Free energy of the six-state Potts antiferromagnet on the bilayer trellis lattice

The infinite bilayer trellis lattice has sites A, B, C and D in each cell (x,y). The bonds are A–A(1,0), A–B, A–C, A–C(−1,0), A–C(0,−1), B–B(1,0), B–D, B–D(−1,0), B–D(0,−1), C–C(1,0), C–D, D–D(1,0) and their translates, where a bare letter means cell 0. Each site has one of the colours a, b, c, d, e, f, and δᵢⱼ is 1 for equal colours and 0 otherwise. The Boltzmann weight has a factor (1/3)^δᵢⱼ for each bond. Z sums these weights on a box of N sites with free boundaries. Bound p = lim (ln Z)/N, which is −βf per site.

Bounds are rounded outwards (lower ones down, upper ones up). Gaps and percentages come from the printed numbers.

The best product state found is uniform. By Gibbs–Bogoliubov, p is at least any state's entropy plus its mean log weight, here ln 6 + (1/2) ln(1/3), so p ≥ 1.2424.

Order the sites by y, then x, then letter, and write the weight as a product of one factor W per site, which depends on that site and on a few earlier ones, its shield. Summing over the last site turns its W into a number R(shield), and so on backwards, so each site multiplies Z by between min R and max R. Moving a positive factor from some sites in one W to their translates in another leaves p unchanged, and can make R more even. Each site is numbered 0, and its shield 1, 2, … is the first k of its list, but always includes those before the semicolon, with which it interacts.
A: C(−1,0), A(−1,0), C(0,−1); D(−1,0), C(1,−1), B(−1,0), D(0,−1)
B: A, D(−1,0), B(−1,0), D(0,−1); D(1,−1), D(2,−1), C(−1,0)
C: A, C(−1,0); B, C(1,−1), D(−1,0), C(2,−1), D(1,−1)
D: C, B, D(−1,0); D(1,−1), D(2,−1), A, C(1,−1)
Shield states are listed up to permuting the colours.

With nothing moved, only the sites that interact with site 0 matter.
A: W = (1/3)^(δ₀₁ + δ₀₂ + δ₀₃), so R(aaa) = 1/27 + 5 = 136/27, R(aab) = R(aba) = R(abb) = 1/9 + 1/3 + 4 = 40/9, R(abc) = 3×1/3 + 3 = 4.
B: W = (1/3)^(δ₀₁ + δ₀₂ + δ₀₃ + δ₀₄), so R(aaaa) = 1/81 + 5 = 406/81, R(aaab) = R(aaba) = R(abaa) = R(abbb) = 1/27 + 1/3 + 4 = 118/27, R(aabb) = R(abab) = R(abba) = 2×1/9 + 4 = 38/9, R(abcd) = 4×1/3 + 2 = 10/3, and otherwise R = 34/9.
C: W = (1/3)^(δ₀₁ + δ₀₂), so R(aa) = 1/9 + 5 = 46/9, R(ab) = 2×1/3 + 4 = 14/3.
D: W = (1/3)^(δ₀₁ + δ₀₂ + δ₀₃), so R(aaa) = 1/27 + 5 = 136/27, R(aab) = R(aba) = R(abb) = 1/9 + 1/3 + 4 = 40/9, R(abc) = 3×1/3 + 3 = 4.
Hence 4 × 10/3 × 14/3 × 4 ≤ e^(4p) ≤ 136/27 × 406/81 × 46/9 × 136/27, and 1.379 ≤ p ≤ 1.620.

At k = 2, move factors from 1,2 of A to 0,1 of C; 2,3 of B to 0,2 of D; 1,2 of C to 0,1 of A and 2,3 of D to 0,2 of B.
A: W = (1/3)^(δ₀₁ + δ₀₂ + δ₀₃) · (9/10)^δ₁₂ · (11/10)^δ₀₁, so R(aaa) = 11/300 + 5×9/10 = 1361/300, R(aab) = 11/100 + 3/10 + 4×9/10 = 401/100, R(aba) = 11/90 + 1/3 + 4 = 401/90, R(abb) = 11/30 + 1/9 + 4 = 403/90, R(abc) = 11/30 + 2×1/3 + 3 = 121/30.
B: W = (1/3)^(δ₀₁ + δ₀₂ + δ₀₃ + δ₀₄) · (7/8)^δ₂₃ · (9/8)^δ₀₂, so R(aaaa) = 2527/576, R(aaab) = R(abbb) = 245/64, R(aaba) = 35/8, R(aabb) = R(abab) = 305/72, R(aabc) = R(abcb) = 91/24, R(abaa) = 1/27 + 3/8 + 4 = 953/216, R(abac) = R(abca) = R(abcc) = 275/72, R(abba) = 2135/576, R(abbc) = 2×7/24 + 7/64 + 3×7/8 = 637/192, R(abcd) = 27/8.
C: W = (1/3)^(δ₀₁ + δ₀₂) · (10/9)^δ₀₁ · (10/11)^δ₁₂, so R(aa) = 100/891 + 5×10/11 = 4150/891, R(ab) = 10/27 + 1/3 + 4 = 127/27.
D: W = (1/3)^(δ₀₁ + δ₀₂ + δ₀₃) · (8/7)^δ₀₂ · (8/9)^δ₂₃, so R(aaa) = 0.0376 + 5×0.8889 ≈ 4.482, R(aab) = 0.127 + 0.333 + 4 = 4.460, R(aba) = 0.111 + 0.381 + 4 = 4.492, R(abb) = 0.296 + 0.113 + 4×0.889 = 3.965, R(abc) = 2×0.3333 + 0.3810 + 3 ≈ 4.048.
Hence, rounding outwards, 401/100 × 637/192 × 4150/891 × 3.964 ≤ e^(4p) ≤ 1361/300 × 953/216 × 127/27 × 4.493, and 1.375 ≤ p ≤ 1.512.

At k = 5, move factors from 2,3 of A to 0,5 of A; 1,2 of A to 0,1 of C; 1,3 of A to 0,4 of C; 3,4 of B to 0,5 of B; 2,3 of B to 0,2 of D; 2,4 of B to 0,4 of D; 1,2 of C to 0,1 of A and 2,3 of D to 0,2 of B.
A: W = (1/3)^(δ₀₁ + δ₀₂ + δ₀₃) · (13/12)^(δ₀₅ − δ₂₃) · (13/14)^(δ₁₂ + δ₁₃) · (12/11)^δ₀₁. The 52 sums run from R(aaaaa) = 0.0348 + 5×0.7959 ≈ 4.014 to R(aabac) = 0.1126 + 0.3095 + 1.0060 + 3×0.9286 ≈ 4.214.
B: W = (1/3)^(δ₀₁ + δ₀₂ + δ₀₃ + δ₀₄) · (11/10)^(δ₀₅ − δ₃₄) · (11/12)^(δ₂₃ + δ₂₄) · (9/8)^δ₀₂. The 52 sums run from R(abbbb) = 0.2546 + 0.0350 + 4×0.7639 ≈ 3.345 to R(aaabc) = 0.0382 + 0.3056 + 1.0083 + 3×0.9167 ≈ 4.102.
C: W = (1/3)^(δ₀₁ + δ₀₂) · (14/13)^(δ₀₁ + δ₀₄) · (11/12)^δ₁₂. The 52 sums run from R(aaaaa) = 0.11812 + 5×0.91667 ≈ 4.701 to R(abaca) = 0.359 + 0.333 + 1.077 + 3 = 4.769.
D: W = (1/3)^(δ₀₁ + δ₀₂ + δ₀₃) · (12/11)^(δ₀₂ + δ₀₄) · (8/9)^δ₂₃. The 52 sums run from R(abbba) = 0.2963 + 0.1175 + 4×0.8889 ≈ 3.969 to R(abaca) = 0.111 + 0.364 + 1.091 + 3 = 4.566.
Hence, rounding outwards, 4.014 × 3.345 × 4.701 × 3.969 ≤ e^(4p) ≤ 4.214 × 4.103 × 4.770 × 4.566, and 1.380 ≤ p ≤ 1.483.

Next, arbitrary moved factors are optimized for each side separately, the lower one by a local search. The upper bound is then the Markov entropy decomposition, which replaces the entropy per site by that of a site given its shield. Gaps are relative to Δ = p − 1.2425, the gain over uniformly random states, which is 0.187 at the midpoint of the best bounds.
k | shield states | p ≥ | p ≤ | gap/Δ | time
2 | 27 | 1.388 | 1.509 | 65% | 0.1 s
3 | 30 | 1.389 | 1.509 | 64% | 0.1 s
4 | 60 | 1.397 | 1.509 | 60% | 0.1 s
5 | 208 | 1.405 | 1.455 | 27% | 0.2 s
6 | 812 | 1.416 | 1.453 | 20% | 0.5 s
7 | 3,504 | 1.423 | 1.436 | 7.0% | 5 s

The Bethe approximation, 1.4384, lies 1.3% of Δ above the best upper bound. At k = 5, the upper bound is 1.620 with nothing moved, no better with one-site factors, 1.457 with pairs and 1.455 with triples, as with all factors.

The local distribution that attains the k = 7 upper bound has, uncertified, ⟨δᵢⱼ⟩ = 0.064, against 0.167 in the product state. With the weight (1/3)^(δᵢⱼ) changed to w^(δᵢⱼ), w = 4/15 gives p ≤ 1.397 and w = 5/12 gives p ≤ 1.483. As p is convex in ln w, with slope 3⟨δᵢⱼ⟩, chords to p ≥ 1.423 prove 0.038 ≤ ⟨δᵢⱼ⟩ ≤ 0.090, averaged over bonds. For the entropy s = p − 3⟨δᵢⱼ⟩ ln(1/3) that means 1.54 ≤ s ≤ 1.74, out of ln 6 = 1.792.